Ground-state bootstrap of a triangle of double wells

On the whole of ℝ³, with ħ = 1, H = 0.5p_x² + p_y² + 0.5p_z² + V and
  V = −0.5(x² + y² + z²) + 0.5(x⁴ + y⁴ + z⁴) + 0.5(xy + xz + yz).
Bound the ground energy E₀ on both sides.

Bounds, including derived ones, are rounded outwards (lower ones down, upper ones up). Widths and growth factors come from the printed numbers, and keep two significant digits.

Expanded, V = 0.5x⁴ + 0.5y⁴ + 0.5z⁴ − 0.5x² + 0.5xy + 0.5xz − 0.5y² + 0.5yz − 0.5z². The ground state is invariant under (x, y, z) → (−x, −y, −z) and (x, z) → (z, x). The partial derivatives of V are
  V_x = 2x³ − x + 0.5y + 0.5z
  V_y = 2y³ + 0.5x − y + 0.5z
  V_z = 2z³ + 0.5x + 0.5y − z
Stationarity, ⟨[H, O]⟩ = 0, gives
  O = xp_x: ⟨p_x²⟩ = 2⟨x⁴⟩ − ⟨x²⟩ + 0.5⟨xy⟩ + 0.5⟨xz⟩
  O = yp_y: ⟨p_y²⟩ = ⟨y⁴⟩ + 0.25⟨xy⟩ − 0.5⟨y²⟩ + 0.25⟨yz⟩
  O = 2xp_y − yp_x: −2⟨x³y⟩ + 4⟨xy³⟩ + ⟨x²⟩ − ⟨xy⟩ + ⟨xz⟩ − 0.5⟨y²⟩ − 0.5⟨yz⟩ = 0
  O = 0.5yp_z − zp_y: −2⟨y³z⟩ + ⟨yz³⟩ + 0.25⟨xy⟩ − 0.5⟨xz⟩ + 0.25⟨y²⟩ + 0.5⟨yz⟩ − 0.5⟨z²⟩ = 0
So E₀ = ⟨ε⟩, with ε = 1.5x⁴ + 1.5y⁴ + 1.5z⁴ − x² + xy + xz − y² + yz − z².

Every state has ⟨O†O⟩ ≥ 0, and the ground state also has ⟨O†[H, O]⟩ ≥ 0, as O cannot lower its energy. For O = ∂_x + W, with a polynomial W, these are ⟨P⟩ ≥ 0 and ⟨N⟩ ≥ 0, where
  P = xV_x + W² − W_x, N = ½V_xx − 2WV_x + 0.5W_x² + W_y² + 0.5W_z², and likewise in the other variables, with their own ⟨p²⟩ from above as the first term of P.

From below:
  O = ∂_x + 0.7x + 0.2y + 0.3z: P₁ = 2x⁴ − 0.51x² + 0.78xy + 0.92xz + 0.04y² + 0.12yz + 0.09z² − 0.7
  O = ∂_y + 0.2x + 0.6y + 0.2z: P₂ = y⁴ + 0.04x² + 0.49xy + 0.08xz − 0.14y² + 0.49yz + 0.04z² − 0.6
  O = ∂_z + 0.3x + 0.2y + 0.7z: P₃ = 2z⁴ + 0.09x² + 0.12xy + 0.92xz + 0.04y² + 0.78yz − 0.51z² − 0.7
  ε − 0.5P₁ − P₂ − 0.5P₃ = 0.5x⁴ + 0.5y⁴ + 0.5z⁴ − 0.83x² + 0.06xy − 0.9y² + 0.06yz − 0.83z² + 1.3
This equals 0.06 + vᵀGv, where the positive pivots of G's Gaussian elimination show that it is a sum of squares:
  v = (z², yz, y², xy, x², 1), G = [0.5, 0, −0.02, 0, 0, −0.415; 0, 0.04, 0, 0, 0, 0.03; −0.02, 0, 0.5, 0, −0.02, −0.45; 0, 0, 0, 0.04, 0, 0.03; 0, 0, −0.02, 0, 0.5, −0.415; −0.415, 0.03, −0.45, 0.03, −0.415, 1.24], pivots ≈ 0.50, 0.040, 0.50, 0.040, 0.50, 0.038
Hence E₀ ≥ 0.06.

From above:
  O = ∂_x + 2.2x + 0.1y + 0.1z: N₄ = −8.8x⁴ − 0.4x³y − 0.4x³z + 7.4x² − 2xy − 2xz − 0.1y² − 0.2yz − 0.1z² + 1.935
  O = ∂_y + 0.1x + 1.8y + 0.1z: N₅ = −0.4xy³ − 7.2y⁴ − 0.4y³z − 0.1x² − 1.6xy − 0.2xz + 6.6y² − 1.6yz − 0.1z² + 2.75
  O = ∂_z + 0.1x + 0.1y + 2.2z: N₆ = −0.4xz³ − 0.4yz³ − 8.8z⁴ − 0.1x² − 0.2xy − 2xz − 0.1y² − 2yz + 7.4z² + 1.935
  −ε − 0.2N₄ − 0.25N₅ − 0.2N₆ = 0.26x⁴ + 0.08x³y + 0.08x³z + 0.1xy³ + 0.08xz³ + 0.3y⁴ + 0.1y³z + 0.08yz³ + 0.26z⁴ − 0.435x² − 0.16xy − 0.15xz − 0.61y² − 0.16yz − 0.435z² − 1.4615
This equals −2.25 + vᵀGv:
  v = (z², yz, y², xz, xy, x², 1), G = [0.26, 0.04, −0.013, 0.04, −0.009, −0.014, −0.2175; 0.04, 0.026, 0.05, 0.009, 0.0031, −0.009, −0.08; −0.013, 0.05, 0.3, −0.0031, 0.05, −0.013, −0.305; 0.04, 0.009, −0.0031, 0.028, 0.009, 0.04, −0.075; −0.009, 0.0031, 0.05, 0.009, 0.026, 0.04, −0.08; −0.014, −0.009, −0.013, 0.04, 0.04, 0.26, −0.2175; −0.2175, −0.08, −0.305, −0.075, −0.08, −0.2175, 0.7885], pivots ≈ 0.26, 0.020, 0.16, 0.021, 0.0094, 0.14, 0.034
Hence E₀ ≤ 2.25.

Give weight 1 to x, y and z and weight 2 to each momentum. Both conditions, for all O up to a total weight, and stationarity, for products of two such O, form a semidefinite program in the moments. Its least and greatest ⟨H⟩ bound E₀, and its duals are checked exactly. The width between the bounds is relative to the zero-point energy, E₀ − min V ≈ 1.92.

constraints | free moments | lower | upper | width | seconds
⟨V⟩ with position moments only | 13 | −0.7214 | none | — | 0.04
weight 2, without ⟨O†[H, O]⟩ ≥ 0 | 12 | 0.18 | none | — | 0.05
weight 2 (13 operators) | 12 | 0.18 | 2.17 | 1.0 | 0.06
weight 3 (32 operators) | 32 | 1.176 | 1.40 | 0.12 | 0.2
weight 4 (71 operators) | 65 | 1.19486 | 1.2026 | 0.0040 | 1
weight 5 (140 operators) | 129 | 1.19500355 | 1.195033 | 1.5×10⁻⁵ | 8
weight 6 (259 operators) | 225 | 1.19500437 | 1.19500463 | 1.4×10⁻⁷ | 90

Trial states give E₀ ≤ 1.252 (Hartree product) and E₀ ≤ 1.19500442 (24 oscillator states a variable). The bootstrap's upper bound passes the first at weight 4.

With constraints left out at weight 4, each bound's distance from the opposite end of the best interval, [1.19500437, 1.19500442], grows by the factor in brackets:

restriction | lower | upper
momenta appear in no product | 1.164 (×210) | 2.11 (×120)
no product of two momenta | 1.1938 (×8.3) | 1.2036 (×1.1)
⟨O†O⟩ only without momenta | 0.60 (×4100) | 1.60 (×53)
no O of weight 4 acts on x or z | 1.182 (×90) | 1.33 (×18)
no O of weight 4 acts on y | 1.1879 (×49) | 1.275 (×11)

The same constraints bound other means. The further columns are uncertified.

mean of | certified at weight 4 | a loose optimum at weight 2, without ⟨O†[H, O]⟩ ≥ 0 | Hartree product state
x² | [0.4712, 0.4780] | 0.8511 | 0.45
y² | [0.5561, 0.5613] | 0.94 | 0.54
xy | [−0.0696, −0.0657] | −0.21 | 0 within 10⁻⁴
xz | [−0.0821, −0.0747] | −0.26 | 0 within 10⁻⁴
x⁴ | [0.5676, 0.5743] | 0.7244 | 0.52
p_x² | [0.5925, 0.5969] | 0.36 | 0.59

The loose optimum has ⟨x⁴⟩/⟨x²⟩² = 1.00, as if |x| took a single value, while the true ratio is in [2.48, 2.59]. The covariance of x and y is in [−0.0696, −0.0657], so they are anticorrelated. The harmonic approximation min V + ½Σω, with min V ≈ −0.721 and ω ≈ 1.47, 1.96, 2.36, gives 2.174, which is provably too high.